Bottom of the lowest band, from local energies, in a centred rectangular lattice with plane group c2mm

A particle in the infinite continuum has H = −∇² + V, where

V = 3 C₁ − 1.5 C₂
C₁ = cos 2x
C₂ = cos 3x cos y

The coordinates are the phases bᵢ·r of the conventional cell's reciprocal basis, so ∇² = ∂x² + 1.5∂y², with energies in units of ħ²b₁²/2m. Reciprocal vectors G = (h, j) have integer entries with h + j even, and |G|² = h² + 1.5j². Bound the least energy E₀, which is measured from V's mean.

Bounds are rounded outwards (lower ones down, upper ones up). Percentages come from the printed numbers.

Term by term V ≥ −(3×1 + 1.5×1) = −4.5, and subdividing the cell proves V ≥ v = −3.66. To improve on E₀ ≥ −3.66, write H = (∇ + ∇S)†·(∇ + ∇S) + ε, with S real and periodic. Here ε = V + ∇²S − |∇S|² is the local energy of exp(−S). The first term is nonnegative and annihilates exp(−S), so min ε ≤ E₀ ≤ max ε (Barta).

Build S from C₁ and C₂. Each symmetrized wave C below has −∇²C = tC, so its coefficient in ∇Cᵢ·∇Cⱼ is that in CᵢCⱼ times (tᵢ + tⱼ − t)/2.

wave | t | size at most
C₁ | 4 | 1
C₂ | 10.5 | 1
C₃ = cos x cos y | 2.5 | 1
C₄ = cos 2y | 6 | 1
C₅ = cos 4x | 16 | 1
C₆ = cos 5x cos y | 26.5 | 1
C₇ = cos 6x | 36 | 1
C₈ = cos 6x cos 2y | 42 | 1

C₁² = 1/2 + (1/2) C₅, so |∇C₁|² = 2 − 2 C₅
C₁C₂ = (1/2) C₃ + (1/2) C₆, so ∇C₁·∇C₂ = 3 C₃ − 3 C₆
C₂² = 1/4 + (1/4) C₄ + (1/4) C₇ + (1/4) C₈, so |∇C₂|² = 21/8 + (15/8) C₄ − (15/8) C₇ − (21/8) C₈

For S = s₁C₁ + s₂C₂, ε has mean −2 s₁² − 2.625 s₂², and its terms include C₁ times 3 − 4 s₁ and C₂ times −1.5 − 10.5 s₂.

The coefficients 0.75 and −1/7 would make ∇²S cancel V. Tuned for a term-by-term estimate, S = 0.29 C₁ − 0.14 C₂ gives
ε = −0.21965 + 1.84 C₁ − 0.03 C₂ + 0.2436 C₃ − 0.03675 C₄ + 0.1682 C₅ − 0.2436 C₆ + 0.03675 C₇ + 0.05145 C₈.
The waves add up to at most 2.6504 in size, so E₀ ≥ −2.871.

Tuned for the true minimum, S = 0.42 C₁ − 0.12 C₂ gives
ε = −0.3906 + 1.32 C₁ − 0.24 C₂ + 0.3024 C₃ − 0.027 C₄ + 0.3528 C₅ − 0.3024 C₆ + 0.027 C₇ + 0.0378 C₈.
At (π/2, 0), ε ≈ −1.450, and subdivision proves −1.486 ≤ ε ≤ 1.57 everywhere.

Since min ε is concave in S, it can be maximized numerically, and then proved by subdivision. The listed waves join S in order of their terms' sizes in the last ε above. The shortfall is measured from the upper end of −0.998606 ≤ E₀ ≤ −0.998605, which Ritz's method and a Schur complement give in 475 fully symmetric functions (the ground state is positive, so it has that symmetry).

waves in S | rounded coefficients of C₁, C₂ | E₀ ≥ | relative shortfall | time
C₁ and C₂ | 0.43, −0.12 | −1.475 | 48% | 22 ms
+ C₃, C₅ | 0.60, −0.067 | −1.178 | 18% | 42 ms
+ C₄, C₆, C₇, C₈ | 0.65, −0.10 | −1.061 | 6.2% | 0.1 s
+ 8 more from the previous row's ε | 0.68, −0.11 | −1.0061 | 0.75% | 0.3 s
+ 16 more from the previous row's ε | 0.68, −0.11 | −0.99890 | 0.030% | 1.7 s

Add one wave to C₁ and C₂ and optimize again. C₃ with a rounded coefficient of 0.26 gives E₀ ≥ −1.333 (removing 30% of the shortfall), C₄ with −0.017 gives −1.392 (17%), C₅ with 0.016 gives −1.438 (7.8%) and C₆ with −0.013 gives −1.268 (43%). C₇ and C₈ each remove little or nothing.

Second-order perturbation theory gives −3²×(1/2)/4 − 1.5²×(1/4)/10.5 ≈ −1.179, which is provably too low, by about 18% of |E₀|.